Four particles on a line with contact forces, of masses 1, 1, 1 and 1

In the 1D continuum (ħ = 1), four particles with masses 1, 1, 1 and 1 have
H = p₁²/2 + p₂²/2 + p₃²/2 + p₄²/2 − δ(x₁₂) − δ(x₁₃) − 4δ(x₁₄) − 3δ(x₂₃) − δ(x₂₄).
E is the bottom of the spectrum at zero total momentum, with no exchange symmetry imposed. Here xᵢⱼ = xᵢ − xⱼ.

Final and intermediate bounds are rounded outwards (lower ones down, upper ones up). Percentage gaps come from the printed bounds.

1. Pairs. If the momentum k is conjugate to a separation x, the lowest level of ak² − gδ(x) is −g²/(4a). A sum of such terms is at least the sum of their minima, and repulsions can be dropped. If each particle splits its kinetic energy equally among its attractive pairs, they get a = 1/3, 5/12, 5/12, 5/12, 5/12, and E ≥ −(1/(1/3) + 2/(5/12) + 16/(5/12) + 9/(5/12))/4 = −16.95.

2. Local energy. The kinks of ψ = exp(−(1/2)(|x₁₂| + |x₁₃| + 4|x₁₄| + 3|x₂₃| + |x₂₄|)) cancel every δ. With the particles in a given order, ψ decays along each gap at a rate that sums the coefficients across it. Let Q = Σ (change of rate at a particle)²/(its mass). With rates in units of 1/2, Hψ/ψ = −(1/8)Q. Up to symmetry the orders are
1234: rates 6, 9, 5; Q = 6² + 3² + 4² + 5² = 86
1243: rates 6, 9, 4; Q = 6² + 3² + 5² + 4² = 86
1324: rates 6, 8, 5; Q = 6² + 2² + 3² + 5² = 74
1342: rates 6, 8, 5; Q = 6² + 2² + 3² + 5² = 74
1423: rates 6, 3, 4; Q = 6² + 3² + 1² + 4² = 62
1432: rates 6, 3, 5; Q = 6² + 3² + 2² + 5² = 74
2134: rates 5, 9, 5; Q = 5² + 4² + 4² + 5² = 82
2143: rates 5, 9, 4; Q = 5² + 4² + 5² + 4² = 82
2314: rates 5, 3, 5; Q = 5² + 2² + 2² + 5² = 58
2413: rates 5, 8, 4; Q = 5² + 3² + 4² + 4² = 66
3124: rates 4, 8, 5; Q = 4² + 4² + 3² + 5² = 66
3214: rates 4, 3, 5; Q = 4² + 1² + 2² + 5² = 46
By Barta's inequality a worst order, 1234, gives E ≥ −(1/8)·86 = −10.75.

3. The same ψ as a trial state. An order's weight is its relative multiplicity (1 unless marked) over the product of its rates:
Σ weights = 1/270 + 1/216 + 1/240 + 1/240 + 1/72 + 1/90 + 1/225 + 1/180 + 1/75 + 1/160 + 1/160 + 1/60 = 113/1200 ≤ 0.094167,
Σ weights·Q = 86/270 + 86/216 + 74/240 + 74/240 + 62/72 + 74/90 + 82/225 + 82/180 + 58/75 + 66/160 + 66/160 + 46/60 = 3721/600 ≥ 6.2016,
so E ≤ −(1/8)·6.2016/0.094167 ≤ −8.23.

Result: −10.75 ≤ E ≤ −8.23. Relative to the trial state's total binding, 8.23, the gaps are 106% (equal shares) and 30.6% (local energy). Orders equivalent to 1234 hold 3.9% of ψ², and those equivalent to 3214, with the largest weight, hold 17.7%.

The same argument bounds each pair of fragments. Their largest Q add up to one of these values, each shown for one split:
234 and 1: 4² + 3² + 1² = 26
134 and 2: 5² + 1² + 4² = 42
124 and 3: 5² + 5² = 50
123 and 4: 4² + 4² = 32
34 and 12: 1² + 1² = 2
24 and 13: 1² + 1² + 1² + 1² = 4
So the break-up threshold is at least −(1/8)·50 = −6.25, and the cluster is bound by at least 1.98.

Second case. Four particles with masses 1, 1, 1 and 1 have
H = p₁²/2 + p₂²/2 + p₃²/2 + p₄²/2 − 4δ(x₁₃) − δ(x₁₄) − δ(x₂₃) − 2δ(x₂₄) − 2δ(x₃₄).

1. Pairs. If each particle splits its kinetic energy equally among its attractive pairs, they get a = 5/12, 5/12, 5/12, 5/12, 1/3, and E ≥ −(16/(5/12) + 2/(5/12) + 4/(5/12) + 4/(1/3))/4 = −16.2.

2. Local energy. The kinks of ψ = exp(−(1/2)(4|x₁₃| + |x₁₄| + |x₂₃| + 2|x₂₄| + 2|x₃₄|)) cancel every δ. With rates in units of 1/2, Hψ/ψ = −(1/8)Q. Up to symmetry the orders are
1234: rates 5, 8, 5; Q = 5² + 3² + 3² + 5² = 68
1243: rates 5, 8, 7; Q = 5² + 3² + 1² + 7² = 84
1324: rates 5, 4, 5; Q = 5² + 1² + 1² + 5² = 52
1342: rates 5, 4, 3; Q = 5² + 1² + 1² + 3² = 36
1423: rates 5, 8, 7; Q = 5² + 3² + 1² + 7² = 84
1432: rates 5, 8, 3; Q = 5² + 3² + 5² + 3² = 68
2134: rates 3, 8, 5; Q = 3² + 5² + 3² + 5² = 68
2143: rates 3, 8, 7; Q = 3² + 5² + 1² + 7² = 84
2314: rates 3, 8, 5; Q = 3² + 5² + 3² + 5² = 68
2413: rates 3, 4, 7; Q = 3² + 1² + 3² + 7² = 68
3124: rates 7, 4, 5; Q = 7² + 3² + 1² + 5² = 84
3214: rates 7, 8, 5; Q = 7² + 1² + 3² + 5² = 84
By Barta's inequality a worst order, 1243, gives E ≥ −(1/8)·84 = −10.5.

3. The same ψ as a trial state.
Σ weights = 1/200 + 1/280 + 1/100 + 1/60 + 1/280 + 1/120 + 1/120 + 1/168 + 1/120 + 1/84 + 1/140 + 1/280 = 97/1050 ≤ 0.092381,
Σ weights·Q = 68/200 + 84/280 + 52/100 + 36/60 + 84/280 + 68/120 + 68/120 + 84/168 + 68/120 + 68/84 + 84/140 + 84/280 = 3134/525 ≥ 5.9695,
so E ≤ −(1/8)·5.9695/0.092381 ≤ −8.07.

Result: −10.5 ≤ E ≤ −8.07. Relative to the trial state's total binding, 8.07, the gaps are 101% (equal shares) and 30.1% (local energy). Orders equivalent to 1243 hold 3.9% of ψ², and those equivalent to 1342, with the largest weight, hold 18.0%.

The same argument bounds each pair of fragments. Their largest Q add up to one of these values, each shown for one split:
234 and 1: 3² + 1² + 4² = 26
134 and 2: 5² + 1² + 6² = 62
124 and 3: 1² + 2² + 3² = 14
123 and 4: 4² + 1² + 5² = 42
34 and 12: 2² + 2² = 8
24 and 13: 2² + 2² + 4² + 4² = 40
23 and 14: 1² + 1² + 1² + 1² = 4
So the break-up threshold is at least −(1/8)·62 = −7.75, and the cluster is bound by at least 0.32.

Third case. Four particles with masses 1, 1, 1 and 1 have
H = p₁²/2 + p₂²/2 + p₃²/2 + p₄²/2 + δ(x₁₂) − 2δ(x₁₃) − 2δ(x₁₄) − δ(x₂₃) − 6δ(x₂₄) − 2δ(x₃₄).

1. Pairs. If each particle splits its kinetic energy equally among its attractive pairs, they get a = 5/12, 5/12, 5/12, 5/12, 1/3, and E ≥ −(2·4/(5/12) + 1/(5/12) + 36/(5/12) + 4/(1/3))/4 = −30.

2. Local energy. The kinks of ψ = exp(−(1/2)(−|x₁₂| + 2|x₁₃| + 2|x₁₄| + |x₂₃| + 6|x₂₄| + 2|x₃₄|)) cancel every δ. With rates in units of 1/2, Hψ/ψ = −(1/8)Q. Up to symmetry the orders are
1234: rates 3, 11, 10; Q = 3² + 8² + 1² + 10² = 174
1243: rates 3, 11, 5; Q = 3² + 8² + 6² + 5² = 134
1324: rates 3, 4, 10; Q = 3² + 1² + 6² + 10² = 146
1342: rates 3, 4, 6; Q = 3² + 1² + 2² + 6² = 50
1423: rates 3, 9, 5; Q = 3² + 6² + 4² + 5² = 86
1432: rates 3, 9, 6; Q = 3² + 6² + 3² + 6² = 90
2134: rates 6, 11, 10; Q = 6² + 5² + 1² + 10² = 162
2143: rates 6, 11, 5; Q = 6² + 5² + 6² + 5² = 122
2314: rates 6, 9, 10; Q = 6² + 3² + 1² + 10² = 146
2413: rates 6, 4, 5; Q = 6² + 2² + 1² + 5² = 66
3124: rates 5, 4, 10; Q = 5² + 1² + 6² + 10² = 162
3214: rates 5, 9, 10; Q = 5² + 4² + 1² + 10² = 142
By Barta's inequality the worst order, 1234, gives E ≥ −(1/8)·174 = −21.75.

3. The same ψ as a trial state.
Σ weights = 1/330 + 1/165 + 1/120 + 1/72 + 1/135 + 1/162 + 1/660 + 1/330 + 1/540 + 1/120 + 1/200 + 1/450 ≤ 0.066847,
Σ weights·Q = 174/330 + 134/165 + 146/120 + 50/72 + 86/135 + 90/162 + 162/660 + 122/330 + 146/540 + 66/120 + 162/200 + 142/450 ≥ 7.0041,
so E ≤ −(1/8)·7.0041/0.066847 ≤ −13.09.

Result: −21.75 ≤ E ≤ −13.09. Relative to the trial state's total binding, 13.09, the gaps are 129% (equal shares) and 66.2% (local energy). Orders equivalent to 1234 hold 4.5% of ψ², and those equivalent to 1342, with the largest weight, hold 20.8%.

The same argument bounds each pair of fragments. Their largest Q (0 for one without attraction) add up to one of these values, each shown for one split:
234 and 1: 7² + 1² + 8² = 114
134 and 2: 4² + 4² = 32
123 and 4: 3² + 3² = 18
34 and 12: 2² + 2² = 8
24 and 13: 6² + 6² + 2² + 2² = 80
23 and 14: 1² + 1² + 2² + 2² = 10
So the break-up threshold is at least −(1/8)·114 = −14.25, which is too low for −13.09 to prove binding.